Sturmian bounds for LiH₄⁶⁺ as a piece of the face-centred cubic lattice

Nuclei 1–5, of charges 3, 1, 1, 1, 1, are fixed at (0,0,1), (0,1,0), (0,2,1), (1,0,2) and (2,1,2), in units of 0.6/√2. An electron in ℝ³, at distances r₁, …, r₅ from them, has H = −½Δ − 3/r₁ − 1/r₂ − 1/r₃ − 1/r₄ − 1/r₅ in atomic units. We enclose its ground energy E.

Bounds are rounded outwards (lower ones down, upper ones up), and the ratios Mv/v up for E's lower bound and down for its upper one. Gaps and percentages of −E come from the printed bounds.

The point group is C₁, and no two sites are equivalent. The table gives the distances Rᵢⱼ, the potential of the other charges Zⱼ, and ⟨H⟩ (rounded up) in each nucleus's own 1s orbital. Distances, overlaps and matrices are shown rounded, but used unrounded.
site | to 1 | to 2 | to 3 | to 4 | to 5 | Σ Zⱼ/Rᵢⱼ | 1s energy
1 | 0 | 0.6 | 0.849 | 0.6 | 1.04 | 5.47 | −9.68
2 | 0.6 | 0 | 0.6 | 1.04 | 1.2 | 8.46 | −5.33
3 | 0.849 | 0.6 | 0 | 1.04 | 1.04 | 7.13 | −5.13
4 | 0.6 | 1.04 | 1.04 | 0 | 0.6 | 8.59 | −5.38
5 | 1.04 | 1.2 | 1.04 | 0.6 | 0 | 6.35 | −4.89
Site 1 gives E ≤ −9.68, and merging all 7 units of charge gives E ≥ −24.5.

In the inner product of −½Δ + k²/2, k/rᵢ = Σₙ Pᵢₙ/n, where Pᵢₙ projects on the n² Sturmians of shell n about site i (hydrogen orbitals, all with exponent k). So H ≥ −k²/2 exactly when K = Σ ZᵢPᵢₙ/n is at most k (Birman–Schwinger). Past shell N, replacing 1/n by 1/(N+1) raises K and gives a lower bound on E, while replacing it by 0 gives an upper bound. As Σₙ Pᵢₙ = 1, either leaves a finite matrix.

For N = 1, K ≤ 3.5 + ½Σ ZᵢPᵢ₁, and that sum's nonzero eigenvalues are those of Mᵢⱼ = S(Rᵢⱼ)Zⱼ, with the overlap S(R) = (1+kR)e^(−kR). For a positive v, the top one lies between the least and greatest (Mv)ᵢ/vᵢ (Collatz–Wielandt). At k = 5.1, S(0.6) = 0.190, S(0.849) = 0.070, S(1.04) = 0.031 and S(1.2) = 0.016. Here are M and a v:
M | 1 | 2 | 3 | 4 | 5 | v | Mv/v
1 | 3 | 0.190 | 0.070 | 0.190 | 0.031 | 3 | 3.161
2 | 0.571 | 1 | 0.190 | 0.031 | 0.016 | 1 | 2.951
3 | 0.211 | 0.190 | 1 | 0.031 | 0.031 | 1 | 1.887
4 | 0.571 | 0.031 | 0.031 | 1 | 0.190 | 1 | 2.967
5 | 0.094 | 0.016 | 0.031 | 0.190 | 1 | 1 | 1.521
So K ≤ 3.5 + 3.161/2 ≤ 5.1, and E ≥ −13.005.
For the upper bound, K ≥ Σ ZᵢPᵢ₁. At k = 3.45, S(0.6) = 0.387, S(0.849) = 0.210, S(1.04) = 0.127 and S(1.2) = 0.082. Here are M and a v:
M | 1 | 2 | 3 | 4 | 5 | v | Mv/v
1 | 3 | 0.387 | 0.210 | 0.387 | 0.127 | 4 | 3.471
2 | 1.162 | 1 | 0.387 | 0.127 | 0.082 | 2 | 3.686
3 | 0.631 | 0.387 | 1 | 0.127 | 0.127 | 1 | 4.679
4 | 1.162 | 0.127 | 0.127 | 1 | 0.387 | 2 | 3.708
5 | 0.381 | 0.082 | 0.127 | 0.387 | 1 | 1 | 3.591
So K reaches 3.471 ≥ 3.45, and E ≤ −5.95125.

More shells, with k tuned, give these bounds in interval arithmetic.
N | functions | tail 7/(N+1) | lower | upper | gap/(−E) | time
1 | 5 | 7/2 | −12.9 | −6.1 | 68% | 30 ms
2 | 25 | 7/3 | −10.7 | −8.3 | 24% | 20 ms
3 | 70 | 7/4 | −10.24 | −9.47 | 7.7% | 30 ms
4 | 150 | 7/5 | −10.12 | −9.78 | 3.4% | 50 ms
6 | 455 | 1 | −10.05 | −9.92 | 1.3% | 0.4 s
8 | 1020 | 7/9 | −10.021 | −9.964 | 0.57% | 1.6 s
10 | 1925 | 7/11 | −10.013 | −9.979 | 0.34% | 10 s
From N = 6 to 10 the gap falls like N^−2.6. The upper bound passes site 1's −9.68 by N = 4. An uncertified Ritz calculation in 260 Gaussians gives −9.999.

A cut only misprices the weight beyond it. Here, uncertified, are the N = 10 trial state's weights ⟨Pᵢₙ⟩ in percent, the Gaussians' ⟨1/rᵢ⟩ = −∂E/∂Zᵢ, and the same derivative of the N = 2 lower bound.
site | n=1 | 2 | 3 | 4 | 5 | n>5 | ⟨1/rᵢ⟩ | at N=2
1 | 83.1 | 15.2 | 1.3 | 0.2 | 0.1 | 0.1 | 3.07 | 3.69
2 | 18.8 | 43.2 | 25.5 | 5.1 | 2.6 | 4.8 | 1.71 | 1.86
3 | 7.3 | 28.7 | 36.8 | 13.1 | 5.1 | 9.0 | 1.31 | 1.52
4 | 18.8 | 42.3 | 26.1 | 5.4 | 2.7 | 4.7 | 1.70 | 1.84
5 | 3.0 | 16.6 | 34.5 | 24.2 | 7.5 | 14.2 | 1.07 | 1.38
So ⟨−½Δ⟩ ≈ −9.999 + 3×3.07 + 1.71 + 1.31 + 1.70 + 1.07 ≈ 5.0. Cutting only some sites from 6 shells to 2 drops the lower bound from −10.05 to −10.27 for {5} (2.2% of −E), −10.19 for {3} (1.4%), −10.12 for {2} (0.70%), −10.12 for {4} (0.70%) and −10.05 for {1} (the same to these digits).

Multiplying every length by t, at N = 6, with the nuclear repulsion U ≥ 23.47/t:
t | E | gap/(−E) | E + U at least
0.25 | [−18.287, −18.263] | 0.13% | 75.5
0.5 | [−14.015, −13.971] | 0.31% | 32.9
0.75 | [−11.574, −11.500] | 0.64% | 19.7
1 | [−10.05, −9.92] | 1.3% | 13.4
1.25 | [−9.03, −8.84] | 2.1% | 9.74
1.5 | [−8.32, −8.06] | 3.2% | 7.32
2 | [−7.46, −7.00] | 6.6% | 4.27
E rises with t (Lieb–Simon), so each row's lower bound holds out to the next, starting from −24.5 at t = 0. That keeps E + U above Li²⁺'s −4.5 for all t ≤ 2.